An acceptor in a spherical valence band under uniaxial strain

The Luttinger parameters are γ₁ = 1 and γ₂ = γ₃ = 0.3. With spin-3/2 matrices J, in effective atomic units, H = 0.875p² − 0.3(p·J)² + 0.05J_z² − 1/r. Enclose E, the lowest level with F_z = L_z + J_z = 1/2 and even parity, in the 3D continuum.

Bounds are rounded outwards (lower ones down, upper ones up), and each ε up to which W ≥ 0 is proved is rounded down. Gaps and percentages come from the printed numbers.

The bands' inverse masses are 0.4 and 1.6. At p = 0 the states J_z = 3/2, 1/2, −1/2, −3/2 have energies 0.1125, 0.0125, 0.0125 and 0.1125, so the lowest edge is E₀ = 0.0125. The kinetic energy is ½p·Gp for a 12×12 matrix G, whose symmetric choice has eigenvalues −0.2 (×4), 1.3 (×6) and 2.5 (×2). The momenta commute, so 0.6iε_abc J_c can be added to G_ab for free, which makes them 0.4 (×10) and 4 (×2).

The kinetic energy is at least 0.2p², and the sector's lowest Coulomb level has n = 1, so E ≥ −1/(2·0.4·1²) + 0.0125 ≥ −1.2375. From above, the trial function e^(−λr) with nℓ, m, spin = 1s, 0, 1/2 has ⟨H⟩ = 0.5λ² − λ + 0.0125, and λ = 1 gives E ≤ −0.4875.

To prove E ≥ ε, show that H − ε has no negative eigenvalue. For a share t of the kinetic energy, write H − ε = [t(p² + λ²)/2 − 1/r] + W. The bracket is diagonal in the Sturmians, which are Coulomb functions with the common exponent λ and ⟨1/r⟩ = 1. Its entries are tλn − 1, with n = radial nodes + ℓ + 1, so only the first few are negative. W is a sum of squares ‖Xψ‖². Projecting each Xψ on a few Sturmians can only lower it, and leaves a finite matrix (Bazley–Fox).

Take t = 0.39, λ = 2.05 and ε = −0.807, so that W = ½p·(G − 0.39)p + diag(0.1000125, 0.0000125, 0.0000125, 0.1000125). Drop the last term, which is positive. Let c₁ to c₇ be ψ's coefficients on (nℓ, m, spin) = (1s, 0, 1/2), (2s, 0, 1/2), (3s, 0, 1/2), (3d, 2, −3/2), (3d, 1, −1/2), (3d, 0, 1/2), (3d, −1, 3/2). The bracket is nonnegative on all others, and on these it gives
  −0.2005c₁² + 0.599c₂² + 1.3985c₃² + 1.3985c₄² + 1.3985c₅² + 1.3985c₆² + 1.3985c₇².
Projected on n ≤ 2, the term in p·(G − t)p adds
  0.4689(c₁ − (√3/3)c₃ + (40√3/61)c₄ − (20√6/61)c₆ + (40√3/61)c₇)²
  + 1.250(c₄ − 0.8519c₅ + 0.6899c₆ − 0.4838c₇)²
  + 0.02525(c₅ − 0.7256c₆ + 0.6831c₇)²
  + 0.02187(c₆ − 0.5553c₇)²
  + 0.01664(c₇)².
The sum has the diagonal 0.268, 0.599, 1.55, 3.25, 2.33, 2.33, 2.33. Eliminating c₇ down to c₁ gives the pivots 2.33, 2.01, 2.06, 2.73, 1.47, 0.599, 0.016. With no negative pivots, E ≥ −0.807.

Now every square is projected on n ≤ N + 1 and ℓ ≤ max ℓ + 1. The upper bound is Rayleigh–Ritz's on n ≤ N, with its own λ, and both are checked in interval arithmetic.
N | max ℓ | functions | λ | t | lower | upper | gap/binding | seconds, given λ
1 | 0 | 1 | 2 | 0.396 | −0.781 | −0.48 | 0.41 | 0.09
2 | 1 | 2 | 1.9 | 0.398 | −0.761 | −0.48 | 0.38 | 0.1
3 | 2 | 7 | 1.9 | 0.398 | −0.740 | −0.706 | 0.046 | 0.08
5 | 4 | 21 | 1.9 | 0.398 | −0.7314 | −0.7241 | 0.0099 | 0.09
7 | 5 | 39 | 1.9 | 0.39 | −0.7292 | −0.72600 | 0.0043 | 0.1
10 | 6 | 82 | 1.9 | 0.39 | −0.72779 | −0.72657 | 0.0017 | 0.1
14 | 7 | 134 | 1.9 | 0.39 | −0.72722 | −0.726751 | 6.3e-4 | 0.2
20 | 8 | 260 | 1.9 | 0.39 | −0.72696 | −0.726787 | 2.3e-4 | 0.3
28 | 10 | 468 | 1.9 | 0.39 | −0.726860 | −0.726794 | 8.9e-5 | 0.8
34 | 12 | 682 | 1.9 | 0.39 | −0.726833 | −0.726795 | 5.1e-5 | 2
The binding energy obeys 0.739295 ≤ E₀ − E ≤ 0.739333, and relative gaps use its lower end. The earlier lower bounds fall short of the best upper one by 69% (heaviest mass) and 11% (the worked projection).

Keeping only the lowest angular momenta, at N = 20 and the same λ, with t searched afresh:
max ℓ | its weight in ψ at N = 34 (uncertified) | lower | upper
0 | 0.85220 | −0.747 | −0.48
2 | 0.14778 | −0.72696 | −0.726765
4 | 1.5e-5 | −0.72696 | −0.726787
6 | 1.4e-9 | −0.72696 | −0.726787

At N = 20 and λ = 1.9, a small t leaves more Sturmians with tλn < 1, and a large t makes W ≥ 0 fail sooner:
t | 1/(tλ) | W ≥ 0 is proved up to ε = | lower
0.04 | 13.2 | −0.0597 | none found
0.1 | 5.26 | −0.1680 | −0.7290
0.2 | 2.63 | −0.3485 | −0.72753
0.39 | 1.35 | −0.6915 | −0.72696

The best Ritz function's moments (uncertified), with the first trial's in brackets, are ⟨1/r⟩ ≈ 1.50 (1.00), ⟨r⟩ ≈ 1.05 (1.50), ⟨p²⟩ ≈ 3.01 (1.00), ⟨J_z⟩ ≈ 0.440 (0.500) and ⟨J_z²⟩ ≈ 0.480 (0.250).

Other levels, bounded the same way:
sector | level | lower | upper | level − E ≥ | ≤
F_z = 3/2, even | 1 | −0.65276 | −0.65267 | 0.07403 | 0.07417
F_z = 3/2, odd | 1 | −0.23043 | −0.23041 | 0.49636 | 0.49643
F_z = 1/2, odd | 1 | −0.24351 | −0.24349 | 0.48328 | 0.48335

The sector's lowest level of H + gJ_z² is concave in g, and its slope is the mean ⟨J_z²⟩. So the chords between lower bounds at ±g and E ≤ −0.726795 enclose that mean.
g | lower at g | lower at −g | mean ≥ | ≤
0.01 | −0.722057 | −0.731659 | 0.473 | 0.487
0.002 | −0.725874 | −0.727794 | 0.460 | 0.500
0.0002 | −0.726734 | −0.726929 | 0.30 | 0.67